Si–H stretches of silylphosphine with 2 quanta

In silylphosphine (SMILES [SiH3]P), take 3 Si–H bonds that share their Si atom, namely those of the SiH₃ group, and no other motion. With Δrᵢ a bond's extension and Morse parameters a = (1.47, 1.47, 1.48) Å⁻¹, let xᵢ = aᵢΔrᵢ ∈ ℝ, pᵢ = −i∂/∂xᵢ and yᵢ = 1 − exp(−xᵢ). Masses, angles and B3LYP/def2-SVP force constants, rounded, give in cm⁻¹

H = 37.4(p₁² + p₂²) + 38p₃² − 0.84p₁p₂ − 0.85(p₁p₃ + p₂p₃) + 33300(y₁² + y₂²) + 32400y₃² + 570y₁y₂ + 540(y₁y₃ + y₂y₃).

With eigenvalues E₀ ≤ E₁ ≤ … counted by multiplicity, enclose the cluster E₄ to E₉, in which the bonds share 2 quanta. All claims are about this model, not about experiment.

Bounds, including derived ones and the highest Ritz value, are rounded outwards (lower ones down, upper ones up), and the fraction paid for each cross term is rounded up. Percentages come from the printed numbers.

Uncoupled, the Morse levels are 2231.968(v + ½) − 37.4(v + ½)² for bonds 1, 2 and 2219.189(v + ½) − 38(v + ½)² for bond 3. In products of those states the cluster's diagonal energies are 7554.6 for |200⟩, |020⟩; 7630.1 for |110⟩; 7616.1 for |101⟩, |011⟩; 7525.4 for |002⟩. Moving one quantum gives elements such as ⟨200|H|110⟩ = −3.9, ⟨200|H|101⟩ = −4.4, ⟨110|H|101⟩ = −3.2 and ⟨101|H|011⟩ = −2.8; for harmonic bonds 1 and 2 with a single quantum it would be −0.42·29.84 + 285/29.84 = −3.0, where 29.84 is √(33300/37.4). The eigenvalues of this block are the usual local-mode estimate, and are not bounds.

To count levels, pay for each cross term out of its two squares (2|ab| ≤ a² + b²). That leaves 0.976 of the pᵢ² terms and 0.982 of the yᵢ² terms, so H is at least a sum of Morse oscillators with levels 2185.086(v + ½) − 36.5024(v + ½)² for bonds 1, 2 and 2172.576(v + ½) − 37.088(v + ½)² for bond 3. It gives E₄ ≥ 7366.4, which is 158 too low. But it has just 10 states with at most 2 quanta, and the lowest of the others, |003⟩, proves E₁₀ ≥ 9316.5.

That is 1685 above the highest Ritz value in those 10 products, 7631.55, so Temple's inequality, with that Ritz vector's variance, gives E₉ ≥ 7629.72. For the other levels it would divide by spacings inside the cluster. Lehmann's method needs only the outer gap: if (H − λ)(H − 9316.5) is negative on a j-dimensional space, then E_(10−j) > λ. The table gives the distance between Lehmann's and Ritz's bounds before rounding (but with their floating-point margins), for three levels and for the widest in the cluster, which is also given relative to the cluster's spread of 107.

quanta in the basis | functions | E₀ | E₄ | E₉ | widest | widest/spread | time
≤ 2 | 10 | 0.016 | 1.8 | 1.8 | 2.8 | 2.6% | 40 ms
≤ 4 | 35 | 7.9×10⁻⁵ | 0.18 | 0.17 | 0.25 | 0.23% | 60 ms
≤ 6 | 84 | 8.5×10⁻⁷ | 0.0017 | 0.0016 | 0.0018 | 0.0017% | 100 ms
≤ 8 | 165 | 9.3×10⁻⁸ | 3.1×10⁻⁵ | 2.3×10⁻⁵ | 3.1×10⁻⁵ | 2.9×10⁻⁵% | 400 ms

The best enclosures are 3313.51045 ≤ E₀ ≤ 3313.51046 and the following. The last column is the Ritz state's weight on products with all quanta in one bond, uncertified.

level | enclosure | block's eigenvalue | which is | weight
E₄ | [7524.21487, 7524.21491] | 7524.994 | too high | 0.99
E₅ | [7552.95052, 7552.95056] | 7553.765 | too high | 0.99
E₆ | [7553.64384, 7553.64388] | 7554.416 | too high | 0.99
E₇ | [7612.18497, 7612.18501] | 7613.034 | too high | 0.01
E₈ | [7618.56526, 7618.56529] | 7619.196 | too high | 0.01
E₉ | [7630.81038, 7630.81041] | 7631.484 | too high | 0.004

The same calculation encloses the lower clusters. The lowest 3 levels of a cluster span [18.655, 18.656] with 1 quantum and [29.428, 29.430] with 2. So for these Si–H bonds the span provably grows from 1 to 2 quanta.

Gaps and ratios use the printed bounds unless stated. Intermediate decimals and uncertified values are each rounded from full precision.